H₅⁴⁺ as a centred square: a two-sided bound from Temple's inequality, with the next level bounded by Sturmians

An electron moves around these fixed nuclei, with positions (x, y, z) in bohr:
  1: charge 1 at (0, 0, 0)
  2: charge 1 at (0.6, 0, 0)
  3: charge 1 at (0, 0.6, 0)
  4: charge 1 at (−0.6, 0, 0)
  5: charge 1 at (0, −0.6, 0)
E is the ground-state energy. In atomic units, without the constant repulsion between the nuclei, H = −∇²/2 + V, where V is the sum over the nuclei of −(charge)/(distance from the nucleus). Write Δ for ∇².
A variational calculation with many Gaussians gives E ≈ −5.5904 (computed). It guides the search, but the proof does not rely on it. The task is to bound E from both sides, without a basis set. Proved bounds are rounded outwards at each step, and the window comes from the printed bounds.

Let E₁ be the next level among states that are even in x, y and z, as the lowest one is. On these states (H − E)(H − E₁) ≥ 0, as no level lies between. For a trial state with mean ⟨H⟩ < E₁ and variance σ² = ⟨H²⟩ − ⟨H⟩², that gives
  ⟨H⟩ − σ²/(E₁ − ⟨H⟩) ≤ E ≤ ⟨H⟩ (Temple's inequality).
E₁ may be replaced by a proved lower bound that is still above ⟨H⟩, but not by a variational estimate, which is too high. So first bound E₁ from below.

Let T = (k² − ∇²)/2. By the Birman–Schwinger principle, H has as many levels below −k²/2 as −kT⁻¹V has eigenvalues above k. For one nucleus of charge Z, that operator's eigenvalues are Z/n, and its eigenfunctions are the Sturmians of shell n, which are hydrogen-like orbitals that all have the exponent k. Keep the shells n ≤ N on each nucleus, and raise its other eigenvalues to Z/(N + 1). In the inner product ⟨f|T|g⟩, that gives
  −kT⁻¹V ≤ C + F,
where the number C is the sum of Z/(N + 1) over the nuclei, and F is the sum of Z(1/n − 1/(N + 1)) times the projection on each shell that is kept. F has finite rank, so its eigenvalues are those of a small matrix of the Sturmians' overlaps. These are polynomials times exponentials, such as (1 + kR) exp(−kR) for two 1s Sturmians a distance R apart. If C plus F's second largest eigenvalue on these states is at most k, then E₁ ≥ −k²/2. Each step tries one more shell on each group of nuclei, up to N = 3, and keeps the best if it gains enough. Here are the smallest such k, rounded up, as shells are added, where N is listed for the groups of nuclei {1} and {2, 3, 4, 5}:
  N | size of the matrix | C | k | F's two largest eigenvalues | −k²/2, rounded down
  1, 1 | 3 | 2.500 | 2.76 | 1.245, 0.257 | −3.9
  2, 1 | 4 | 2.333 | 2.62 | 1.452, 0.283 | −3.5
  1, 2 | 7 | 1.833 | 2.2 | 2.065, 0.364 | −2.5 (kept)
  2, 2 | 8 | 1.667 | 2.11 | 2.273, 0.439 | −2.3
  1, 3 | 15 | 1.500 | 2.1 | 2.437, 0.593 | −2.3 (kept)
One more step, not shown, raises the bound by less than 5% of its distance from the computed E, so it is not kept. At k = 2.1, the condition was verified in interval arithmetic, which proves E₁ ≥ −2.3.

Terms that are alike share a coefficient, and are written as sums:
  Σ is over all the nuclei
  Σ_A is over nucleus 1
  Σ_B is over nuclei 2, 3, 4 and 5
  Σ_K is over the pairs (1, 2), (1, 3), (1, 4) and (1, 5), 0.60 apart
  Σ_L is over the pairs (2, 3), (2, 5), (3, 4) and (4, 5), 0.85 apart
  Σ_T is over the triples (1, 2, 3), (1, 2, 5), (1, 3, 4) and (1, 4, 5)
Inside a sum, a, b and d are the electron's distances from the first, second and third nucleus. So |∇a| = 1 and Δa = 2/a, and c = ∇a·∇b is the cosine of the angle between the directions to the two nuclei. Also r² = x² + y² + z².

Now take ψ = P, with P a combination of Slater-like functions, so that Hψ = VP − ΔP/2. The variance is the mean square of Hψ/ψ − ⟨H⟩, the deviation of the local energy. The tables of regions show where that is large, but do not steer the search. Each round scans a fixed list of functions, with exponents and constants sized from the variational calculation, skipping any that are nearly combinations of those in use. Of the candidates that do not raise ⟨H⟩ too far, it keeps the one that gives the least σ². The others shown are sampled afterwards, favouring a low σ² or ⟨H⟩ but leaving out near-ties with the one kept. These rounds are only computed, and the last state is then treated rigorously.

Using the computed E, draw an exponent at random near 0.9√(−2E), and round it. Start with equal orbitals on all the nuclei, P = Σ(exp(−3.1a)).
Then ⟨H⟩ ≈ −5.4 and σ² ≈ 9.3. Temple's correction is about 9.3/3.1 ≈ 3.0.

Round 1. The variance comes from these regions:
  region | probability | share of σ² | mean deviation there
  within 0.2 of nucleus 1 | 4% | 9% | 1.5
  within 0.2 of nucleus 2, 3, 4 or 5 | 8% | 78% | 6
  in between | 85% | 13% | −0.6
  over 1 from every nucleus | 3% | under 0.5% | −0.41
Some of the candidates have these Laplacians:
  f = exp(−3.1√(0.3 + r²)), Δf = (9.61r²/(0.3 + r²) + 3.1r²/((0.3 + r²)√(0.3 + r²)) − 9.3/√(0.3 + r²)) exp(−3.1√(0.3 + r²)).
  f = Σ_A(a exp(−6a)), Δf = Σ_A((2/a − 24 + 36a) exp(−6a)).
  f = Σ_K((a² − b²) exp(−10a)), Δf = Σ_K((−60a + 20b²/a + 100a² − 100b² + 40bc) exp(−10a)).
With the coefficients that minimize σ² for each of the 83 candidates, the results include:
  function | its coefficient | ⟨H⟩ | σ²
  exp(−3.1√(0.3 + r²)) | 14 | −5.584 | 0.254
  Σ_T(exp(−1.1a − 1.1b − 1.1d)) | 17 | −5.551 | 0.361
  Σ_A(a exp(−6a)) | 3.1 | −5.441 | 7.03
  Σ_K((a² − b²) exp(−10a)) | 0.14 | −5.381 | 8.48
Keep exp(−3.1√(0.3 + r²)). Rounded, P = Σ(exp(−3.1a)) + 14 exp(−3.1√(0.3 + r²)).
Then ⟨H⟩ ≈ −5.585 and σ² ≈ 0.25. Temple's correction is about 0.25/3.3 ≈ 0.076.

Round 2. The variance comes from these regions:
  region | probability | share of σ² | mean deviation there
  within 0.2 of nucleus 1 | 4% | 27% | −0.2
  within 0.2 of nucleus 2, 3, 4 or 5 | 5% | 34% | 0.1
  in between | 87% | 39% | within ±0.005
  over 1 from every nucleus | 4% | under 0.5% | 0.03
Some of the candidates have these Laplacians:
  f = Σ_L((a² − b²) exp(−6a) + (b² − a²) exp(−6b)), Δf = Σ_L((−36a + 12b²/a + 36a² − 36b² + 24bc) exp(−6a) + (12a²/b − 36b − 36a² + 24ac + 36b²) exp(−6b)).
  f = Σ_B(exp(−3.1a)/(2 + a)), Δf = Σ_B((−6.2/(a(2 + a)) + 9.61/(2 + a) − 2/(a(2 + a)²) + 6.2/(2 + a)² + 2/(2 + a)³) exp(−3.1a)).
  f = Σ_B(exp(−6a)), Δf = Σ_B((36 − 12/a) exp(−6a)).
  f = Σ_B(a exp(−10a)), Δf = Σ_B((2/a − 40 + 100a) exp(−10a)).
With the coefficients that minimize σ² for each of the 82 candidates, the results include:
  function | its coefficient | ⟨H⟩ | σ²
  Σ_L((a² − b²) exp(−6a) + (b² − a²) exp(−6b)) | 0.17 | −5.5883 | 0.0440
  Σ_B(exp(−3.1a)/(2 + a)) | −0.63 | −5.5830 | 0.158
  Σ_B(exp(−6a)) | −0.23 | −5.5870 | 0.0923
  Σ_B(a exp(−10a)) | 0.73 | −5.5850 | 0.211
Keep Σ_L((a² − b²) exp(−6a) + (b² − a²) exp(−6b)). Rounded, P = Σ(exp(−3.1a)) + 8 exp(−3.1√(0.3 + r²)) + 0.17 Σ_L((a² − b²) exp(−6a) + (b² − a²) exp(−6b)).
Then ⟨H⟩ ≈ −5.588 and σ² ≈ 0.044. Temple's correction is about 0.044/3.3 ≈ 0.013.

Round 3. The variance comes from these regions:
  region | probability | share of σ² | mean deviation there
  within 0.2 of nucleus 1 | 4% | 9% | 0.28
  within 0.2 of nucleus 2, 3, 4 or 5 | 5% | 6% | 0.05
  in between | 87% | 85% | −0.02
  over 1 from every nucleus | 4% | under 0.5% | 0.01
Some of the candidates have these Laplacians:
  f = Σ_K(exp(−2.48a − 0.62b)), Δf = Σ_K((−4.96/a − 1.24/b + 0.3844(17 + 8c)) exp(−2.48a − 0.62b)).
  f = Σ_L(exp(−1.55a − 1.55b)/(a + b)), Δf = Σ_L((−3.1/(a(a + b)) − 3.1/(b(a + b)) + 4.805(1 + c)/(a + b) − 2/(a(a + b)²) − 2/(b(a + b)²) + 6.2(1 + c)/(a + b)² + 4(1 + c)/(a + b)³) exp(−1.55a − 1.55b)).
  f = Σ_L(exp(−1.55a − 1.55b)), Δf = Σ_L((−3.1/a − 3.1/b + 4.805(1 + c)) exp(−1.55a − 1.55b)).
  f = Σ_L((a − b)² exp(−1.55a − 1.55b)), Δf = Σ_L((4(a − b)/a − 3.1(a − b)²/a − 4(a − b)/b − 3.1(a − b)²/b + 4(1 − c) + 4.805(1 + c)(a − b)²) exp(−1.55a − 1.55b)).
  f = Σ_L((a − b) exp(−3.1a) + (b − a) exp(−3.1b)), Δf = Σ_L((2/a − 6.2(a − b)/a − 2/b + 6.2(c − 1) + 9.61(a − b)) exp(−3.1a) + (−2/a + 2/b − 6.2(b − a)/b + 6.2(c − 1) + 9.61(b − a)) exp(−3.1b)).
With the coefficients that minimize σ² for each of the 81 candidates, the results include:
  function | its coefficient | ⟨H⟩ | σ²
  Σ_K(exp(−2.48a − 0.62b)) | −0.042 | −5.5888 | 0.0389
  Σ_L(exp(−1.55a − 1.55b)/(a + b)) | 0.15 | −5.5889 | 0.0307
  Σ_L(exp(−1.55a − 1.55b)) | 0.31 | −5.5893 | 0.0269
  Σ_L((a − b)² exp(−1.55a − 1.55b)) | no gain (meaning under about 1%)
  Σ_B(a exp(−10a)) | −0.15 | −5.5883 | 0.0414
  Σ_L((a − b) exp(−3.1a) + (b − a) exp(−3.1b)) | 0.036 | −5.5883 | 0.0431
Keep Σ_L(exp(−1.55a − 1.55b)). Rounded, P = Σ(exp(−3.1a)) + 7.4 exp(−3.1√(0.3 + r²)) + 0.19 Σ_L((a² − b²) exp(−6a) + (b² − a²) exp(−6b)) + 0.3 Σ_L(exp(−1.55a − 1.55b)).
Then ⟨H⟩ ≈ −5.5893 and σ² ≈ 0.027. Temple's correction is about 0.027/3.3 ≈ 0.0082.

Round 4. The variance comes from these regions:
  region | probability | share of σ² | mean deviation there
  within 0.2 of nucleus 1 | 4% | 8% | −0.07
  within 0.2 of nucleus 2, 3, 4 or 5 | 6% | 25% | 0.24
  in between | 87% | 66% | −0.01
  over 1 from every nucleus | 3% | 1% | 0.01
Some of the candidates have these Laplacians:
  f = Σ_K(b exp(−3.1a)), Δf = Σ_K((2/b − 6.2b/a + 9.61b − 6.2c) exp(−3.1a)).
  f = Σ_K((a − b) exp(−3.1a)), Δf = Σ_K((2/a − 6.2(a − b)/a − 2/b + 6.2(c − 1) + 9.61(a − b)) exp(−3.1a)).
  f = Σ_B(exp(−3.1a)), Δf = Σ_B((9.61 − 6.2/a) exp(−3.1a)).
  f = z² exp(−3.1√(0.3 + r²))/(0.3 + r²), Δf = (2/(0.3 + r²) − 21.7z²/((0.3 + r²)√(0.3 + r²)) − 14z²/(0.3 + r²)² + 9.61r²z²/(0.3 + r²)² + 15.5r²z²/((0.3 + r²)²√(0.3 + r²)) + 8r²z²/(0.3 + r²)³) exp(−3.1√(0.3 + r²)).
With the coefficients that minimize σ² for each of the 79 candidates, the results include:
  function | its coefficient | ⟨H⟩ | σ²
  Σ_L((a − b) exp(−3.1a) + (b − a) exp(−3.1b)) | 0.23 | −5.59015 | 0.00542
  Σ_K(b exp(−3.1a)) | 0.29 | −5.58953 | 0.0119
  Σ_K((a − b) exp(−3.1a)) | −0.27 | −5.59011 | 0.00888
  Σ_B(exp(−3.1a)) | −0.59 | −5.59015 | 0.00569
  z² exp(−3.1√(0.3 + r²))/(0.3 + r²) | −0.28 | −5.58924 | 0.0261
Keep Σ_L((a − b) exp(−3.1a) + (b − a) exp(−3.1b)). Rounded, P = Σ(exp(−3.1a)) + 5.7 exp(−3.1√(0.3 + r²)) + 0.023 Σ_L((a² − b²) exp(−6a) + (b² − a²) exp(−6b)) + 0.55 Σ_L(exp(−1.55a − 1.55b)) + 0.234 Σ_L((a − b) exp(−3.1a) + (b − a) exp(−3.1b)).
Then ⟨H⟩ ≈ −5.5902 and σ² ≈ 0.0054. Temple's correction is about 0.0054/3.3 ≈ 0.0016.
One more round finds a smaller σ², but it is below the search's preset floor on σ², so that state is not kept, and the search stops.

For the last state kept, integration with interval arithmetic on boxes, with separate bounds at the nuclei and far away, gives −5.59029 ≤ ⟨H⟩ ≤ −5.59002 and σ² ≤ 0.00545. Temple's correction is at most 0.00545/3.29 ≤ 0.00166, which proves −5.59195 ≤ E ≤ −5.59002, a window of 0.0019.